Handy–Bessis bounds for the potential 1/r + r⁴ (five dimensions, ℓ = 0)

A particle in five dimensions has H = p² + V(r), with V = 1/r + r⁴ and ħ = 2m = 1. Its angular momentum is ℓ = 0. Bound the lowest level of this sector, E₀.

Bounds, including derived ones, are rounded outwards (lower ones down, upper ones up). Widths and widening factors come from the printed numbers.

The reduced radial function u obeys −u″ + Uu = Eu, with U = 2r⁻² + r⁻¹ + r⁴, and vanishes at the origin like r². The lowest state has no node, so μₜ = ∫rᵗ Gu dr, with G = r², are the moments of a positive measure. For a test function Gh, (H − E)Gh = GR with
  R = −h″ − 4r⁻¹h′ + (r⁴ + r⁻¹ − E)h.
At E = E₀, ∫GRu dr = 0. Taking h = rᵗ gives
  μₜ₊₄ − Eμₜ + μₜ₋₁ − t(t + 3)μₜ₋₂ = 0
With μ₀ = 1, in terms of E, μ₁, μ₋₁, μ₂ and μ₃,
  μ₄ = E − μ₋₁
  μ₅ = −1 + Eμ₁ + 4μ₋₁
  μ₆ = 10 − μ₁ + Eμ₂
  μ₇ = 18μ₁ − μ₂ + Eμ₃

Their Hankel matrix must be positive, also when weighted by r⁻¹. For instance,
  μ₂μ₄ − μ₃² = Eμ₂ − μ₂μ₋₁ − μ₃² ≥ 0
  μ₃μ₅ − μ₄² = −E² − μ₃ + 2Eμ₋₁ + Eμ₁μ₃ + 4μ₃μ₋₁ − μ₋₁² ≥ 0
Where that fails, some h has R > 0, which the integral above forbids at E₀. At E = 6.4,
  h = r² − 4.4r + 5
  h′ = 2r − 4.4
  h″ = 2
  R = r⁶ − 4.4r⁵ + 5r⁴ − 6.4r² + 29.16r − 46.4 + 22.6r⁻¹
R is positive for r > 0, with minimum 0.48 at r ≈ 1.08. As h > 0 too, the local energy E + R/h exceeds E, and E₀ > 6.4 (Barta).
At E = 9,
  h = r⁴ − 6.2r³ + 12r² − 5r − 4.36
  h′ = 4r³ − 18.6r² + 24r − 5
  h″ = 12r² − 37.2r + 24
  R = r⁸ − 6.2r⁷ + 12r⁶ − 5r⁵ − 13.36r⁴ + 56.8r³ − 142.2r² + 168.6r − 85.76 + 15.64r⁻¹
R is positive for r > 0, with minimum 0.088 at r ≈ 1.47. Here h changes sign at r ≈ 1.94. Kept only where h < 0, so that hR < 0, the test function is a trial state of energy below E, so E₀ < 9.
The table has the best bounds found as more moments are used, each with an exactly checked h. Diagonalization guides the search for E. The interval's width is relative to the first excitation energy in this sector, E₁ − E₀ ≈ 8.96.

moments up to | matrix size | E₀ | width | seconds
r⁴ | 3 | ≥ 1.6 | — | 0.02
r⁶ | 4 | ≥ 6.9 | — | 0.02
r⁸ | 5 | [6.9, 8.8] | 0.21 | 0.03
r¹⁰ | 6 | [7.97, 8.49] | 0.058 | 0.04
r¹² | 7 | [8.04, 8.140] | 0.011 | 0.05
r¹⁴ | 8 | [8.095, 8.116] | 0.0023 | 0.05
r¹⁶ | 9 | [8.1012, 8.1052] | 4.5×10⁻⁴ | 0.07
r²⁰ | 11 | [8.10333, 8.10347] | 1.6×10⁻⁵ | 0.1
r²⁴ | 13 | [8.1033966, 8.1034005] | 4.4×10⁻⁷ | 0.1
r²⁸ | 15 | [8.10339818, 8.10339832] | 1.6×10⁻⁸ | 0.2

With moments up to r¹⁰: leaving out the matrix weighted by r⁻¹ widens the interval to [4.3, 13.2], by a factor of 17. Any positive factor may multiply both the measure and the test function, which changes the recursion. With moments up to r¹⁰, and factors scaled to the diagonalized state's size:

factor | E₀ | width
exp(−r) | [7.93, 8.33] | 0.045
exp(−2r) | [7.84, 8.19] | 0.039
exp(−6r) | [7.70, 8.7] | 0.11
exp(−0.4r²) | [8.03, 8.149] | 0.013
exp(−r²) | [8.0994, 8.132] | 0.0036
exp(−2r²) | [7.5, 8.46] | 0.11

With the factor exp(−r²),
  R = −h″ + (4r − 4r⁻¹)h′ + (r⁴ − 4r² + 10 + r⁻¹ − E)h
  μₜ₊₄ − 4μₜ₊₂ + [2(2t + 5) − E]μₜ + μₜ₋₁ − t(t + 3)μₜ₋₂ = 0
At E = 7.8,
  h = r⁴ − 10r³ + 26r² + 38
  h′ = 4r³ − 30r² + 52r
  h″ = 12r² − 60r + 52
  R = r⁸ − 10r⁷ + 22r⁶ + 40r⁵ − 47.8r⁴ − 141r³ + 75.2r² + 206r − 176.4 + 38r⁻¹
R is positive for r > 0, with minimum 1.2 at r ≈ 1.26. Also h > 0, so E₀ > 7.8.
At E = 8.16,
  h = r⁴ − 2r³ + 0.5r² − 1.9r − 4.6
  h′ = 4r³ − 6r² + r − 1.9
  h″ = 12r² − 12r + 1
  R = r⁸ − 2r⁷ − 3.5r⁶ + 6.1r⁵ + 11.24r⁴ − 19.08r³ − 6.68r² + 25.404r − 15.364 + 3r⁻¹
R is positive for r > 0, with minimum 0.073 at r ≈ 1.60. Here h changes sign at r ≈ 2.43, so E₀ < 8.16.

moments up to | E₀ with this factor | width | seconds
r⁴ | ≥ 6.6 | — | 0.01
r⁶ | [7.5, 9.2] | 0.19 | 0.02
r⁸ | [7.91, 8.144] | 0.026 | 0.03
r¹⁰ | [8.0994, 8.132] | 0.0036 | 0.04
r¹² | [8.1004, 8.1047] | 4.8×10⁻⁴ | 0.04
r¹⁴ | [8.10308, 8.10361] | 5.9×10⁻⁵ | 0.05
r¹⁶ | [8.103382, 8.10346] | 8.7×10⁻⁶ | 0.07
r²⁰ | [8.10339805, 8.1033993] | 1.4×10⁻⁷ | 0.1

Together, these bounds put E₀ in [8.10339818, 8.10339832]. E₀ is concave in the coefficient of r⁻¹ in V, with slope ⟨r⁻¹⟩. The same method gives E₀ ≥ 7.8076904 at 0.7 and E₀ ≥ 8.3968246 at 1.3. The chords to E₀ ≤ 8.10339832 at 1 put ⟨r⁻¹⟩ in [0.9780, 0.9857], and diagonalization gives 0.9819.

Let E* be the lowest level for ℓ = 1. With test functions r³ exp(−r²) h,
  R = −h″ + (4r − 6r⁻¹)h′ + (r⁴ − 4r² + 14 + r⁻¹ − E)h
  μₜ₊₄ − 4μₜ₊₂ + [2(2t + 7) − E]μₜ + μₜ₋₁ − t(t + 5)μₜ₋₂ = 0
  μ₄ = −14 + E − μ₋₁ + 4μ₂
  μ₅ = −1 − 18μ₁ + Eμ₁ + 6μ₋₁ + 4μ₃
  μ₆ = −42 + 4E − μ₁ − 4μ₋₁ − 6μ₂ + Eμ₂
At E = 11.5,
  h = r⁴ − 7r³ + 15r² − 11.5r + 9
  h′ = 4r³ − 21r² + 30r − 11.5
  h″ = 12r² − 42r + 30
  R = r⁸ − 7r⁷ + 11r⁶ + 16.5r⁵ − 32.5r⁴ − 54.5r³ + 78.5r² + 108.25r − 199 + 78r⁻¹
R is positive for r > 0, with minimum 0.15 at r ≈ 1.51. Also h > 0, so E* > 11.5.
At E = 11.83,
  h = r⁴ + 10r³ − 23r² − 7r − 40
  h′ = 4r³ + 30r² − 46r − 7
  h″ = 12r² + 60r − 46
  R = r⁸ + 10r⁷ − 27r⁶ − 47r⁵ + 70.17r⁴ + 170.7r³ − 99.91r² − 306.19r + 228.2 + 2r⁻¹
R is positive for r > 0, with minimum 0.36 at r ≈ 1.10. Here h changes sign at r ≈ 2.54, so E* < 11.83.
Moments up to r²⁰ put E* in [11.68403983, 11.6840410], and E* − E₀ in [3.58064151, 3.58064282].